Concavity between exact solutions for a sextic potential on the line

(a) A particle on the line has H = −d²/dx² + V with V = 4x⁶ + 4x⁴ − 23x²/3 (ħ²/2m = 1). E₀ is its lowest energy. Enclose E₀ using nearby potentials whose lowest states are known in closed form.
(b) As in (a), with V = 4x⁶ + 8x⁴ − 14x²/3.
(c) As in (a), with V = 4x⁶ + 12x⁴ + x²/3.

Bounds, including those on roots, are rounded outwards (lower ones down, upper ones up). Gaps and percentages come from the rounded numbers as printed.

(a) The ground state has no node, so work among even states. By symmetry all formulas are written for x > 0.

Let λ be the coefficient of x² in V, here −23/3. The lowest level E(λ) is a minimum of linear functions, so it is concave. With φ = e^(−x⁴/2 − x²/2),
  Hφ = [(λ + 5)x² + 1]φ
  H(x²φ) = [(λ + 13)x⁴ + 5x² − 2]φ
  H(x⁴φ) = [(λ + 21)x⁶ + 9x⁴ − 12x²]φ
At λ = −8N − 5, H keeps polynomials of degree N in x², times φ. The N + 1 eigenfunctions so found have at most N nodes in x > 0, so they are the lowest.

N = 0, λ = −5: E = 1.

N = 1, λ = −13: the matrix [[1, −2], [−8, 5]] has the characteristic polynomial E² − 6E − 11, with lowest root 3 − 2√5, between −1.4722 and −1.4721.

N = 2, λ = −21: the matrix [[1, −2, 0], [−16, 5, −12], [0, −8, 9]] has the characteristic polynomial E³ − 15E² − 69E + 339, with lowest root between −5.9863 and −5.9862.

The chord from N = 0 to 1 lies under the curve, so E₀ ≥ (2/3)(1) + (1/3)(−1.4722) ≥ 0.1759. The chord from N = 2 to 1, continued, lies over it: E₀ ≤ (5/3)(−1.4721) − (2/3)(−5.9863) ≤ 1.5374.

A trial state does better. Take ψ = (1 + 3x²)φ with φ = e^(−9x²/4), so that ψ′/φ = 3x/2 − 27x³/2. Averaging over the normalized φ², ⟨xⁿ⁺²⟩/⟨xⁿ⟩ = (n + 1)/9, so ⟨x²⟩ = 1/9, ⟨x⁴⟩ = 1/27, ⟨x⁶⟩ = 5/243, ⟨x⁸⟩ = 35/2187 and ⟨x¹⁰⟩ = 35/2187. Then
  norm = ⟨9x⁴ + 6x² + 1⟩ = 1/3 + 2/3 + 1 = 2
  kinetic = ⟨729x⁶/4 − 81x⁴/2 + 9x²/4⟩ = 15/4 − 3/2 + 1/4 = 5/2
  potential = ⟨36x¹⁰ + 60x⁸ − 41x⁶ − 42x⁴ − 23x²/3⟩ = 140/243 + 700/729 − 205/243 − 14/9 − 23/27 = −1250/729
and E₀ ≤ (5/2 − 1250/729)/2 = 1145/2916 < 0.3927.

So 0.1759 ≤ E₀ ≤ 0.3927, a gap of 8.1% of the zero-point energy (2.67). Numerically (uncertified) E₀ ≈ 0.32258. On the same scale the lower bound misses it by 5.5%, and the upper bounds 1.5374 and 0.3927 by 45% and 2.6%.

(b) Let λ be the coefficient of x² in V, here −14/3. With φ = e^(−x⁴/2 − x²),
  Hφ = [(λ + 2)x² + 2]φ
  H(x²φ) = [(λ + 10)x⁴ + 10x² − 2]φ
  H(x⁴φ) = [(λ + 18)x⁶ + 18x⁴ − 12x²]φ
At λ = −8N − 2, H keeps polynomials of degree N in x², times φ.

N = 0, λ = −2: E = 2.

N = 1, λ = −10: the matrix [[2, −2], [−8, 10]] has the characteristic polynomial E² − 12E + 4, with lowest root 6 − 4√2, between 0.3431 and 0.3432.

N = 2, λ = −18: the matrix [[2, −2, 0], [−16, 10, −12], [0, −8, 18]] has the characteristic polynomial E³ − 30E² + 108E + 408, with lowest root between −2.2568 and −2.2567.

The chord from N = 0 to 1 lies under the curve, so E₀ ≥ (2/3)(2) + (1/3)(0.3431) ≥ 1.4477. The chord from N = 2 to 1, continued, lies over it: E₀ ≤ (5/3)(0.3432) − (2/3)(−2.2568) ≤ 2.0766.

A trial state does better. Take ψ = (1 + 2x²)φ with φ = e^(−5x²/2), so that ψ′/φ = −10x³ − x. Averaging over the normalized φ², ⟨xⁿ⁺²⟩/⟨xⁿ⟩ = (n + 1)/10, so ⟨x²⟩ = 1/10, ⟨x⁴⟩ = 3/100, ⟨x⁶⟩ = 3/200, ⟨x⁸⟩ = 21/2000 and ⟨x¹⁰⟩ = 189/20000. Then
  norm = ⟨4x⁴ + 4x² + 1⟩ = 3/25 + 2/5 + 1 = 38/25
  kinetic = ⟨100x⁶ + 20x⁴ + x²⟩ = 3/2 + 3/5 + 1/10 = 11/5
  potential = ⟨16x¹⁰ + 48x⁸ + 52x⁶/3 − 32x⁴/3 − 14x²/3⟩ = 189/1250 + 63/125 + 13/50 − 8/25 − 7/15 = 241/1875
and E₀ ≤ (11/5 + 241/1875)/(38/25) = 2183/1425 < 1.5320.

So 1.4477 ≤ E₀ ≤ 1.5320, a gap of 4.0% of the zero-point energy (2.12). Numerically (uncertified) E₀ ≈ 1.51404. On the same scale the lower bound misses it by 3.1%, and the upper bounds 2.0766 and 1.5320 by 27% and 0.85%.

(c) Let λ be the coefficient of x² in V, here 1/3. With φ = e^(−x⁴/2 − 3x²/2),
  Hφ = [(λ − 3)x² + 3]φ
  H(x²φ) = [(λ + 5)x⁴ + 15x² − 2]φ
  H(x⁴φ) = [(λ + 13)x⁶ + 27x⁴ − 12x²]φ
At λ = 3 − 8N, H keeps polynomials of degree N in x², times φ.

N = 0, λ = 3: E = 3.

N = 1, λ = −5: the matrix [[3, −2], [−8, 15]] has the characteristic polynomial E² − 18E + 29, with lowest root 9 − 2√13, between 1.7888 and 1.7889.

N = 2, λ = −13: the matrix [[3, −2, 0], [−16, 15, −12], [0, −8, 27]] has the characteristic polynomial E³ − 45E² + 403E − 63, with lowest root between 0.1591 and 0.1592.

The chord from N = 0 to 1 lies under the curve, so E₀ ≥ (2/3)(3) + (1/3)(1.7888) ≥ 2.5962. The chord from N = 2 to 1, continued, lies over it: E₀ ≤ (5/3)(1.7889) − (2/3)(0.1591) ≤ 2.8755.

A trial state does better. Take ψ = (1 + 2x²)φ with φ = e^(−3x²), so that ψ′/φ = −12x³ − 2x. Averaging over the normalized φ², ⟨xⁿ⁺²⟩/⟨xⁿ⟩ = (n + 1)/12, so ⟨x²⟩ = 1/12, ⟨x⁴⟩ = 1/48, ⟨x⁶⟩ = 5/576, ⟨x⁸⟩ = 35/6912 and ⟨x¹⁰⟩ = 35/9216. Then
  norm = ⟨4x⁴ + 4x² + 1⟩ = 1/12 + 1/3 + 1 = 17/12
  kinetic = ⟨144x⁶ + 48x⁴ + 4x²⟩ = 5/4 + 1 + 1/3 = 31/12
  potential = ⟨16x¹⁰ + 64x⁸ + 160x⁶/3 + 40x⁴/3 + x²/3⟩ = 35/576 + 35/108 + 25/54 + 5/18 + 1/36 = 1993/1728
and E₀ ≤ (31/12 + 1993/1728)/(17/12) = 6457/2448 < 2.6377.

So 2.5962 ≤ E₀ ≤ 2.6377, a gap of 1.6% of the zero-point energy. Numerically (uncertified) E₀ ≈ 2.62886. On the same scale the lower bound misses it by 1.2%, and the upper bounds 2.8755 and 2.6377 by 9.4% and 0.34%.